Certifying the spin gap of an acyclic C₁₀H₁₂ non-Kekulé diradical in the Hubbard model

The molecule is C₁₀H₁₂, with the SMILES [CH2]C(=C)C([CH2])=CC=CC=C. Its 10 carbons, numbered in that order, have one π orbital each, and the nine bonds are 1–2–3, 4–5, 6–7–8–9–10, 2–4 and 4–6. The Hamiltonian is H = −t Σ hᵢⱼ + U Σ nᵢ↑nᵢ↓, where hᵢⱼ = Σσ (c†ᵢσ cⱼσ + h.c.) hops along a bond. Here t = 1 and U = 1, so energies are in units of t.

For 10 π electrons in this finite lattice model, E(S) is the lowest energy with total spin S. Which spin lies lowest, and by how much?

Bounds are rounded outwards (lower ones down, upper ones up). Gaps and percentages come from the rounded numbers.

The Hückel levels are ±2.089, ±1.681, ±1.149, ±0.701 and 0 (twice), so 10 free electrons leave an open shell, with two in the two orbitals at 0. That level is spanned by |1⟩ − |3⟩ and |5⟩ − |6⟩ + |8⟩ − |10⟩, which share no atom. Atoms 1, 3, 4, 7 and 9 form one sublattice, against five in the other, so Lieb's theorem gives S = 0, but not the size of the gap. The table has the first four of the six possible spins.

S | multiplets | free electrons | E(S) ≤ (Lanczos vector)
0 | 19,404 | −11.24 | −9.1373
1 | 29,700 | −11.24 | −9.1263
2 | 12,375 | −9.84 | −8.0087
3 | 1,925 | −7.54 | −6.1472

The trial states suggest Δ = E(1) − E(0) ≈ 0.0110, but a positive lower bound on Δ needs a lower bound on E(1) above −9.1373. We minimize ⟨H⟩ over moments for which ⟨A†B⟩ is a positive semidefinite matrix, and verify the dual solution in interval arithmetic. The sector enters as ⟨A†Z⟩ = 0 for Z = Σnᵢ − 10 and the total Sᶻ − S and S⁺, which annihilate a multiplet's top state. Moments are averaged over particle–hole conjugation and the symmetry (1↔3). Rung 0 draws A and B from 1, cᵢσ, nᵢ, nᵢ↑nᵢ↓, cᵢ↑cᵢ↓ and the spins Sᵢ, and each later rung adds a family, all together with adjoints, spin-rotated images and i ↔ j.

rung | added | moments | seconds | E(0) ≥ | E(1) ≥ | Δ ≥ | Δ ≤
0 | – | 177 and 313 | 0.3 | −11.2396 | −11.2396 | −2.1023 | 2.1133
1 | nᵢ↓cᵢ↑ on the 10 atoms | 230 and 423 | 0.3 | −9.4467 | −9.2433 | −0.1060 | 0.3204
2 | Sᶻᵢcⱼ↑ + S⁻ᵢcⱼ↓ on the 9 bonds | 393 and 775 | 1 | −9.2536 | −9.1785 | −0.0412 | 0.1273
3 | Sᶻᵢcₖ↑ + S⁻ᵢcₖ↓ on the 10 pairs i, k two bonds apart | 681 and 1384 | 3.2 | −9.1952 | −9.1562 | −0.0189 | 0.0689
4 | nᵢcⱼ↑ on the 9 bonds | 1001 and 2069 | 10 | −9.1901 | −9.1506 | −0.0133 | 0.0638
5 | c†c and cc on all 45 pairs (the D, Q and G conditions) | 1783 and 4266 | 60 | −9.1539 | −9.1369 | 0.0004 | 0.0276

Rung 5 is the first to prove Δ > 0, and the last bracket is 247% as wide as the expected gap. For the other spins, rung 1 without the condition on S⁺ gives E(S) ≥ −8.1440 for all S ≥ 2. So the ground state is a singlet, and these bounds put every other spin at least 0.0004 higher. The differences of each rung's two lower bounds, 0.2034, 0.0751, 0.0390, 0.0395 and 0.0170 from rung 1 on, are only estimates. At rung 4, a rotation-invariant mixture with only ⟨S²⟩ ≥ 2 has 1001 moments and gives E(1) ≥ −9.1924, a loss of 0.0418. Keeping Sᶻ = 1 but dropping the condition on S⁺ gives −9.1507, a loss of 0.0001.

Some uncertified moments at rung 5, beside the symmetry-averaged trial states', are:

moment | S = 0, optimum | S = 0, trial | S = 1, optimum | S = 1, trial
⟨Sᶻ₁⟩ | 0.000 | 0.000 | 0.267 | 0.269
⟨Sᶻ₂⟩ | 0.000 | 0.000 | −0.033 | −0.034
⟨Sᶻ₄⟩ | 0.000 | 0.000 | −0.019 | −0.019
⟨Sᶻ₅⟩ | 0.000 | 0.000 | 0.141 | 0.138
⟨Sᶻ₆⟩ | 0.000 | 0.000 | 0.141 | 0.142
⟨Sᶻ₇⟩ | 0.000 | 0.000 | −0.029 | −0.030
⟨Sᶻ₈⟩ | 0.000 | 0.000 | 0.142 | 0.144
⟨Sᶻ₉⟩ | 0.000 | 0.000 | −0.028 | −0.027
⟨h₁₂⟩ | 1.289 | 1.291 | 1.296 | 1.298
⟨h₂₄⟩ | 0.710 | 0.704 | 0.690 | 0.686
⟨h₄₅⟩ | 1.472 | 1.481 | 1.492 | 1.501
⟨h₄₆⟩ | 1.014 | 1.012 | 1.009 | 1.005
⟨h₆₇⟩ | 1.297 | 1.298 | 1.303 | 1.305
⟨h₇₈⟩ | 1.280 | 1.285 | 1.275 | 1.277
⟨h₈₉⟩ | 1.077 | 1.071 | 1.078 | 1.075
⟨h₉,₁₀⟩ | 1.586 | 1.598 | 1.586 | 1.593
electrons per orbital at −1.149 | 1.973 | 1.975 | 1.975 | 1.977
electrons per orbital at −0.701 | 1.952 | 1.957 | 1.959 | 1.964
electrons per orbital at 0.000 | 1.000 | 1.000 | 1.000 | 1.000
electrons per orbital at 0.701 | 0.048 | 0.043 | 0.041 | 0.036

For other values of U the first rungs give these lower bounds on Δ.

U | E(0) ≤ | E(1) ≤ | difference | rung 1 | rung 2 | rung 3 | rung 4
2 | −7.445 | −7.417 | 0.028 | −0.325 | −0.114 | −0.059 | −0.048
4 | −5.122 | −5.079 | 0.043 | −0.628 | −0.224 | −0.108 | −0.097
8 | −2.944 | −2.911 | 0.033 | −0.650 | −0.242 | −0.086 | −0.080
16 | −1.536 | −1.517 | 0.019 | −0.424 | −0.156 | −0.037 | −0.035